Flux 0 or π in the Hubbard model on a chain with triangles, four-rings and four sites per cell

Spin-½ electrons move on an infinite one-dimensional lattice with sites A, B, C and D in each cell. Each cell's bonds, with the far end's cell offset in brackets, are of five types:
  α: A–B, A–C
  β: B–C
  γ: B–D, D–C(1)
  δ: A–A(1)
  ζ: B–C(1)
Coordination numbers are 4 for A, B and C, and 2 for D.

  H = −Σ_bonds t T_ij + Σ_sites U d_i,

with T_ij = Σ_σ (c†_iσ c_jσ + h.c.), n_i = n_i↑ + n_i↓ and d_i = n_i↑ n_i↓. Here t = 1 and U = 10. In a second model t has the opposite sign on B–C, in every cell. Which has the lower ground-state energy per site e, at n = 1/4, 1/2, 1, 5/4 and 3/2 electrons per site?

Bounds are rounded outwards (lower ones down, upper ones up). Gaps come from the printed numbers.

Only the product of signs around a ring matters. The mean diagonal element of the k-th power of the matrix −t_ij sums closed walks of k steps. For k = 2 to 5 it is 3.5, −3, 24.5 and −47.5 in the first model, and 3.5, 0, 24.5 and 7.5 in the second, so rings of three sites tell them apart.

Lower bounds come from Anderson's argument. In a symmetry-averaged state equivalent terms have equal means, so one cell of H − μ Σ n_i has the same mean as any cluster operator h with the same total coefficient for each type of term. That mean is at least the lowest level of h over all particle numbers, or the sum of these if several clusters share h. The equivalent sites are B ~ C. In the second model the symmetries may change signs of c, so within a type a hopping on a reversed bond counts with a minus sign. The coefficients are optimized on the sites A0 B0 D0 C1 (I) and A0 B0 C0 A1 (II), and then on A0 B0 C0 D0 A1 B1 C1, there with T_ij and S_i·S_j allowed on further pairs (S_i the spin at i), in 0.8 s a point. Sites are named by position, so B1 is site B of cell 1. Upper bounds are from matrix-product states of bond dimension up to 56. The gap between the two is given relative to the energy that the upper bound gains over uncorrelated sites, filled at random so as to minimize just the on-site terms.

For the first model at n = 1, with sites numbered from 1 as listed, the coefficients on four sites, at μ = 4.59, round to
  h on I = −0.24 T_12 − 1.08 T_23 − 0.92 T_34 − T_24 − 0.01 d_1 + 6.27 d_2 + 3.81 d_4 + 10 d_3 − 2.74 n_2 − 1.65 n_4 − 4.59 n_3.
  h on II = −1.76(T_12 + T_13)/2 − T_23 − T_14 + 9.41 d_1 + 0.6 d_4 + 9.92(d_2 + d_3)/2 − 4.71 n_1 + 0.12 n_4 − 4.79(n_2 + n_3)/2.
With 0, 1, 2, … electrons the lowest levels are about 0.00, −5.51, −9.17, −9.965, −9.966, −9.971, −7.79, −3.85, 2.11 on I; 0.00, −5.59, −9.36, −10.71, −11.048, −9.81, −7.72, −4.16, 1.17 on II. The proved minima give e ≥ [−9.9710 − 11.0483 + 4.59 × 4]/4 ≥ −0.665. A separate certificate, not shown, has less rounded coefficients, and its own minima over all particle numbers give −0.664.

For the second, the coefficients on four sites, at μ = 4.09, round to
  h on I = −0.19 T_12 − 1.05 T_23 − 0.95 T_34 − T_24 − 0.01 d_1 + 6.18 d_2 + 3.63 d_4 + 10 d_3 + 0.01 n_1 − 4.07 n_2 − 2.82 n_4 − 4.09 n_3.
  h on II = −1.81(T_12 + T_13)/2 + T_23 − T_14 + 9.31 d_1 + 0.7 d_4 + 10.19(d_2 + d_3)/2 − 4.08 n_1 − 0.02 n_4 − 1.29(n_2 + n_3)/2.
The levels are about 0.00, −5.78, −10.29, −11.929, −11.931, −11.937, −11.02, −8.41, −2.14 on I; 0.00, −4.63, −6.27, −7.013, −7.017, −5.86, −2.82, 2.72, 9.42 on II. The proved minima give e ≥ [−11.9367 − 7.0171 + 4.09 × 4]/4 ≥ −0.649. A separate certificate with less rounded coefficients gives −0.647.

The table's other lower bounds, including all those on 7 sites, come from separate certificates that are not shown. Unless stated otherwise, what follows uses the better lower bound in each row.
n | model | lower bound, 4 sites | lower bound, 7 sites | upper bound | uncorrelated sites | gap
1/4 | first | −0.895 | −0.848 | −0.758 | 0 | 12%
1/4 | second | −0.711 | −0.705 | −0.648 | 0 | 8.8%
1/2 | first | −1.445 | −1.105 | −1.030 | 0 | 7.3%
1/2 | second | −1.189 | −1.108 | −1.017 | 0 | 8.9%
1 | first | −0.664 | −0.464 | −0.341 | 0 | 36%
1 | second | −0.647 | −0.458 | −0.337 | 0 | 36%
5/4 | first | 1.390 | 1.547 | 1.674 | 2.500 | 15%
5/4 | second | 1.286 | 1.557 | 1.651 | 2.500 | 11%
3/2 | first | 3.999 | 4.087 | 4.174 | 5.000 | 11%
3/2 | second | 3.821 | 3.961 | 4.033 | 5.000 | 7.4%

The second energy minus the first lies, at
  n = 1/4: between −0.705 + 0.758 = 0.053 and −0.648 + 0.848 = 0.2, so the first model is lower.
  n = 1/2: between −1.108 + 1.030 = −0.078 and −1.017 + 1.105 = 0.088, so these bounds do not decide. The trial energies differ by 0.013.
  n = 1: between −0.458 + 0.341 = −0.117 and −0.337 + 0.464 = 0.127, so these bounds do not decide. The trial energies differ by 0.004.
  n = 5/4: between 1.557 − 1.674 = −0.117 and 1.651 − 1.547 = 0.104, so these bounds do not decide. The trial energies differ by −0.023.
  n = 3/2: between 3.961 − 4.174 = −0.213 and 4.033 − 4.087 = −0.054, so the second model is lower.
The 4-site bounds already decide n = 1/4. By continuity the two energies cross between n = 1/4 and 3/2.